The magnetization curve of a spin-½ Heisenberg strip with three sites, one triangle and one square per cell

Each cell n ∈ ℤ has spins aₙ, bₙ and cₙ of length ½ (ħ = 1), and

H = H₀ − h Sᶻ_total, with H₀ = Σₙ [aₙ·bₙ + bₙ·aₙ₊₁ + aₙ·cₙ + cₙ·aₙ₊₂ + bₙ·bₙ₊₁ + cₙ·cₙ₊₁].

Bound M, the ground state's Sᶻ per cell, for h ≥ 0.

Bounds on energies, M and h are rounded outwards (lower ones down, upper ones up). Widths come from the printed bounds.

Let e(h) be the ground-state energy per cell. At h = 2.7, the translates of

K = a₂·b₂ + 0.8 b₁·a₂ + 0.2 b₂·a₃ + a₂·c₂ + c₁·a₃ + b₁·b₂ + c₁·c₂ − 1.7 aᶻ₂ − aᶻ₃ − 1.2 bᶻ₁ − 1.5 bᶻ₂ − 1.4 cᶻ₁ − 1.3 cᶻ₂

add up to H. The lowest sectors of K begin at −2.527 for total Sᶻ = 0 (20 states), −3.084 for 1 (15), −3.077 for 2 (6) and −2.55 for 3 (1). So e(2.7) ≥ −3.084.

Below, L ≤ e comes in the same way from clusters of up to ten spins, with the best added operator that cancels between translates. These are separate certificates, which are not printed, and L(2.7) = −2.858 improves on the bound from K. A matrix-product state with ⟨H₀⟩ ≤ ε and magnetization m (both rounded safely) gives e ≤ U = ε − hm, rounded up. Reversing all spins shows that M ≥ 0 for h > 0. A ground state at h is a trial state at h′, so (h′ − h)M ≤ U(h) − L(h′), and the best h′ on each side gives the last column. A cluster certificate proves M = 1.5 for h > 3.619.

h | ε | m | U | L | proved M
0 | −1.6004 | 0 | −1.6004 | −1.704 | within ±0.25
0.3 | −1.5903 | 0.0619 | −1.6088 | −1.713 | 0 to 0.35
0.6 | −1.5419 | 0.1678 | −1.6425 | −1.75 | 0 to 0.45
0.9 | −1.4579 | 0.2801 | −1.7099 | −1.817 | 0.006 to 0.55
1.2 | −1.3463 | 0.3865 | −1.8101 | −1.915 | 0.10 to 0.65
1.5 | −1.2027 | 0.4931 | −1.9423 | −2.046 | 0.21 to 0.75
1.8 | −1.0493 | 0.5848 | −2.1019 | −2.201 | 0.31 to 0.85
2.1 | −0.83 | 0.6972 | −2.2941 | −2.39 | 0.42 to 0.94
2.4 | −0.5527 | 0.8203 | −2.5214 | −2.611 | 0.53 to 1.08
2.7 | −0.1607 | 0.9735 | −2.7891 | −2.858 | 0.66 to 1.24
3 | 0.4707 | 1.1969 | −3.12 | −3.167 | 0.87 to 1.31
3.3 | 0.7759 | 1.2937 | −3.4933 | −3.536 | 1.08 to 1.38
3.6 | 1.3176 | 1.4494 | −3.9002 | −3.9049 | 1.22 to 1.4994
3.9 | 1.5 | 1.5 | −4.35 | −4.35 | 1.5

The trial magnetization rises at every step of this grid until it saturates.

At h = 1.8, the rows 0.9 and 2.7 give (−1.817 + 2.1019)/0.9 ≤ M ≤ (−2.1019 + 2.858)/0.9. That interval depends on the cluster (a run of sites in the order a₁, b₁, c₁, a₂, …) as follows. The row b₁…a₃ beats the −3.084 of K on the same cluster, because K has only simple weights and no other added operator.

best of up to three clusters of each length, by the sum of both L | L(0.9) | L(2.7) | M(1.8) | width, as a part of saturation | time
b₁…a₃ | −2.367 | −3.058 | 0 to 1.07 | 71% | 0.2 s
c₁…c₃ | −2.148 | −2.952 | 0 to 0.95 | 63% | 0.3 s
b₁…c₃ | −1.965 | −2.928 | 0.15 to 0.92 | 51% | 0.5 s
b₁…a₄ | −1.846 | −2.911 | 0.28 to 0.90 | 41% | 2 s
first table (up to 10 spins) | −1.817 | −2.858 | 0.31 to 0.85 | 36% | 12 s

The rounded table can't prove an exactly flat plateau, but it limits how wide one can be. A state of magnetization M has ⟨H₀⟩ ≥ L + hM for every row of the first table. To be a ground state it must lie at or below every trial energy, which is possible only between the fields listed here for chosen values of M.

M | ⟨H₀⟩ ≥ | lowest h | highest h
0 | −1.704 | 0 | (−1.4579 + 1.704)/0.2801 ≤ 0.88
1/2 | −1.296 | (−1.296 + 1.5419)/(0.5 − 0.1678) ≥ 0.74 | (−0.5527 + 1.296)/(0.8203 − 0.5) ≤ 2.33
1 | −0.158 | (−0.158 + 0.83)/(1 − 0.6972) ≥ 2.21 | (0.7759 + 0.158)/(1.2937 − 1) ≤ 3.18